Weighted clusters for a Kitaev–Heisenberg-type model on the honeycomb lattice, J = 0.1

Spins 1/2 with Pauli matrices σ = (X, Y, Z) sit on the infinite honeycomb lattice. Its 2D cell has six sites (A1 to A6), and A4(0,−1) is A4 shifted by (0,−1) cells. Each cell's nine bonds are equivalent, with K = 1: x-bonds A1–A2, A3–A4, A5–A6; y-bonds A1–A4(0,−1), A2–A5(1,−1), A3–A6(1,0); z-bonds A1–A6, A2–A3, A4–A5.
H = Σ K σᵞᵢσᵞⱼ + J Σ σᵢ·σⱼ counts each bond once, with J = 0.1. Here γ is the bond's own axis. Bound the ground-state energy per site, e.

Bounds are rounded outwards (lower ones down, upper ones up). Unless stated otherwise, gaps and percentages come from the printed numbers.

Let k be the mean of ⟨σᵞσᵞ⟩ over the bonds and c that of ⟨σ·σ⟩ over the bonds. Then e = 1.5 k + 0.15 c. A symmetry that permutes the bonds' axes permutes X, Y and Z with them, by a rotation that includes time reversal if the permutation is odd. One bond is diagonal in Bell states, with levels −1.3, −0.9, 1.1, 1.1. Term by term, e ≥ −(3/2) × 1.3 = −1.9500.

Any state bounds e from above. These repeat a unit along the given cell vectors, perhaps with commuting or disjoint gates on top, so that interval arithmetic can evaluate them on the infinite lattice.
optimized unit | repeated by | e ≤
six unentangled spins | (1,0) (0,1) | −0.65 + 10⁻⁶
six spins with 9 commuting gates exp(−iθSᶻSᶻ), one a bond, in local axes | (1,0) (0,1) | −0.9182
one 12-site cluster | (1,0) (1,−2) | −0.9373
one 12-site cluster joined by three 4-site gates | (1,0) (1,−2) | −0.9538

For Anderson's cluster bound, spread one cell's total couplings, 9 for k and 0.9 for c, over the matching terms in a cluster, to make an operator W. Averaged over its symmetry copies, ⟨W⟩ = 6e in the ground state, so e ≥ λ/6 for its lowest eigenvalue λ. The weights can be tuned, and other terms added with weights that cancel over equivalent places, since neither changes that average. These are six of 30 clusters tried with tuned weights, each the best trade-off of bound and simplicity in its size range, except II, picked as a weaker contrast:
I, A1 with its three neighbours: A1, A2, A6, A4(0,−1)
II, a hexagon: A1, A2, A3, A4, A5, A6
III, A1 with two of its three neighbours and four further sites: A1, A6, A4(0,−1), A5, A3(0,−1), A3(−1,0), A5(0,−1)
IV, a hexagon with three of its six neighbours: A1, A2, A3, A4, A5, A6, A2(−1,1), A4(0,−1), A6(1,0)
V, A1 with its three neighbours and six further sites: A1, A2, A6, A4(0,−1), A3, A5, A3(−1,0), A3(0,−1), A5(0,−1), A5(1,−1)
VI, A1 with its three neighbours and eight further sites: A1, A2, A6, A4(0,−1), A5, A3(0,−1), A3(−1,0), A5(0,−1), A3, A5(1,−1), A4, A6(1,−1)

The table has certified lower bounds on e, with the number of free weights in brackets. The gap is from a row's best bound to the best trial state's energy, relative to that energy's magnitude, 0.9538.
cluster | sites | bonds | equal weights | tuned weights | added pair terms | added four-site terms | gap | seconds
I | 4 | 3 | −1.1112 | none free | none free | none free | 17% | <0.1
II | 6 | 6 | −1.2691 | none free | −1.2146 (1) | none free | 27% | 0.2
III | 7 | 6 | −1.0933 | −1.0847 (4) | −1.0421 (23) | −1.0303 (98) | 8.0% | 1
IV | 9 | 9 | −1.0740 | −1.0683 (2) | −1.0290 (10) | −1.0212 (45) | 7.1% | 3
V | 10 | 9 | −1.0799 | −1.0436 (2) | −1.0194 (14) | not run | 6.9% | 0.7
VI | 12 | 13 | −1.1094 | −1.0401 (12) | −1.0137 (94) | not run | 6.3% | 47
On VI, tuned weights close 45% of the gap from −1.1094 and added pair terms 17%. The 4 sites of I beat the 6 of II by 0.1034.

Number the sites of VI from 1 to 12. Each row's terms share its weight evenly.
for | terms | equal weight | mean in a ground state of that W | tuned weight
k | 1–2 | 9/13 | −0.524 | 1.6
k | 1–3, 1–4 | 18/13 | −0.467 | 3.2
k | 2–9, 2–10 | 18/13 | −0.544 | 1.4
k | 3–5, 4–6 | 18/13 | −0.494 | 1.3
k | 3–7, 4–8 | 18/13 | −0.684 | 1.3
k | 5–11, 6–12 | 18/13 | −0.683 | 0.1
k | 9–11, 10–12 | 18/13 | −0.648 | 0.1
c | 1–2 | 9/130 | −1.682 | 0.2
c | 1–3, 1–4 | 9/65 | −1.164 | 0.4
c | 2–9, 2–10 | 9/65 | −1.307 | 0.1
c | 3–5, 4–6 | 9/65 | −1.436 | 0.1
c | 3–7, 4–8 | 9/65 | −1.824 | 0.1
c | 5–11, 6–12 | 9/65 | −1.787 | 0
c | 9–11, 10–12 | 9/65 | −1.895 | 0
Equal weights let k be −0.684 on 3–7 but −0.467 on the equivalent 1–3. Tuning gives these two terms the weights 0.65 and 1.6, and both means become −0.544 in a mixture of the tuned W's lowest states. With these rounded weights, interval Cholesky factorization proves W ≥ −6.2431, so e ≥ −1.0406. The table's −1.0401 comes from a separate certificate, with the weights tuned to seven decimals.

That optimum still tells apart operators that the lattice makes equivalent. Added terms equalize the sets (a), (b) and (c) in turn, each the best of up to four tried, using 34 of the 82 further free weights.
set | added terms | mean just before its turn | weight
(a) | Y₁Y₂, Z₁Z₂ | −0.473 | −0.156
(a) | X₁X₃, X₁X₄ | −0.472 | −0.18
(a) | Y₁Y₃, Z₁Z₄ | −0.474 | −0.076
(a) | X₂X₉, X₂X₁₀ | −0.494 | −0.617
(a) | Y₂Y₉, Z₂Z₁₀ | −0.452 | 0.764
(a) | Y₃Y₅, Z₄Z₆ | −0.455 | 0.868
(a) | Y₄Y₆, Z₃Z₅ | −0.491 | −0.637
(a) | X₄X₈, X₃X₇ | −0.473 | 0.503
(a) | Y₄Y₈, Z₃Z₇ | −0.473 | −0.188
(a) | X₆X₁₂, X₅X₁₁ | −0.596 | −0.298
(a) | Y₅Y₁₁, Z₆Z₁₂ | −0.350 | 0.157
(a) | Y₉Y₁₁, Z₁₀Z₁₂ | −0.350 | 0.176
(a) | Y₁₀Y₁₂, Z₉Z₁₁ | −0.596 | −0.316
(b) | X₁X₅, X₁X₆ | 0.243 | −0.238
(b) | Y₁Y₆, Z₁Z₅ | 0.258 | −0.118
(b) | Y₁Y₇, Z₁Z₈ | 0.274 | −0.201
(b) | Y₁Y₈, Z₁Z₇ | 0.262 | 0.037
(b) | X₁X₉, X₁X₁₀ | 0.257 | 0.022
(b) | Y₁Y₁₀, Z₁Z₉ | 0.262 | −0.138
(b) | X₂X₃, X₂X₄ | 0.265 | 0.175
(b) | Y₂Y₄, Z₂Z₃ | 0.268 | 0.142
(b) | X₂X₁₁, X₂X₁₂ | 0.218 | −0.268
(b) | Y₂Y₁₂, Z₂Z₁₁ | 0.234 | −0.214
(b) | Y₃Y₄, Z₃Z₄ | 0.268 | 0.141
(b) | X₄X₁₂, X₃X₁₁ | 0.245 | −0.19
(b) | Y₄Y₁₂, Z₃Z₁₁ | 0.213 | −0.224
(b) | X₆X₈, X₅X₇ | 0.344 | 0.336
(b) | Y₅Y₇, Z₆Z₈ | 0.375 | 0.454
(b) | X₆X₁₀, X₅X₉ | 0.228 | −0.112
(b) | Y₆Y₁₀, Z₅Z₉ | 0.239 | −0.117
(b) | Y₇Y₈, Z₇Z₈ | 0.339 | 0.027
(b) | Y₉Y₁₀, Z₉Z₁₀ | 0.344 | 0.486
(c) | Y₂Y₈, Z₂Z₇ | −0.177 | 0.051
(c) | Y₃Y₆, Z₄Z₅ | −0.234 | −0.032
(c) | X₄X₉, X₃X₁₀ | −0.178 | 0.049
(c) | X₇X₁₁, X₈X₁₂ | −0.291 | −0.032
(c) | Y₉Y₁₂, Z₁₀Z₁₁ | −0.296 | −0.036
The 14 earlier weights are now 1.902, 3.414, 1.244, 1.031, 0.911, 0.252, 0.246, 0.187, 0.354, 0.18, 0.093, 0.082, 0.001, 0.003. With this rounding, W ≥ −6.1009, so e ≥ −1.0169, a gain of 0.0237. With unrounded weights, the three steps bring 20%, 75% and 5% of the gain. The table's −1.0137 comes from a separate certificate, with all 94 free weights tuned to seven decimals.

The best lower bound is the table's entry for VI with added pair terms, whose certificate isn't printed. So −1.0137 ≤ e ≤ −0.9538, which is 0.3038 to 0.3637 below the unentangled state's −0.65. Diagonalizing 12 sites with periods (1,0) (1,−2) gives an uncertified −1.0404, which the lower bound rules out for the infinite lattice.
uncertified mean | optimum of cluster VI | best trial state | difference × coefficient in e
k | −0.5310 | −0.4976 | 0.0501
c | −1.4478 | −1.3828 | 0.0098
The last column adds up to 0.0599, which is cluster VI's gap.

Retuning cluster V, without added terms, at other values of J gives these bounds, beside its uncertified means:
J | e ≥ | k | c
−0.5 | −1.1620 | −0.52 | 0.52
−0.3 | −1.0135 | −0.53 | 0.47
−0.1 | −0.8800 | −0.55 | 0.42
0.3 | −1.4981 | −0.54 | −1.52
0.5 | −1.9571 | −0.54 | −1.53
0.9 | −2.8805 | −0.53 | −1.54
Used as a trial state at another J, the original ground state has energy e + (1.5 c)(J − 0.1), which can't be below that row's bound. Since e ≤ −0.9538, J = 0.9 gives c ≥ (−2.8805 + 0.9538)/1.2 ≥ −1.606 and J = −0.1 gives c ≤ (−0.8800 + 0.9538)/(−0.3) ≤ −0.246.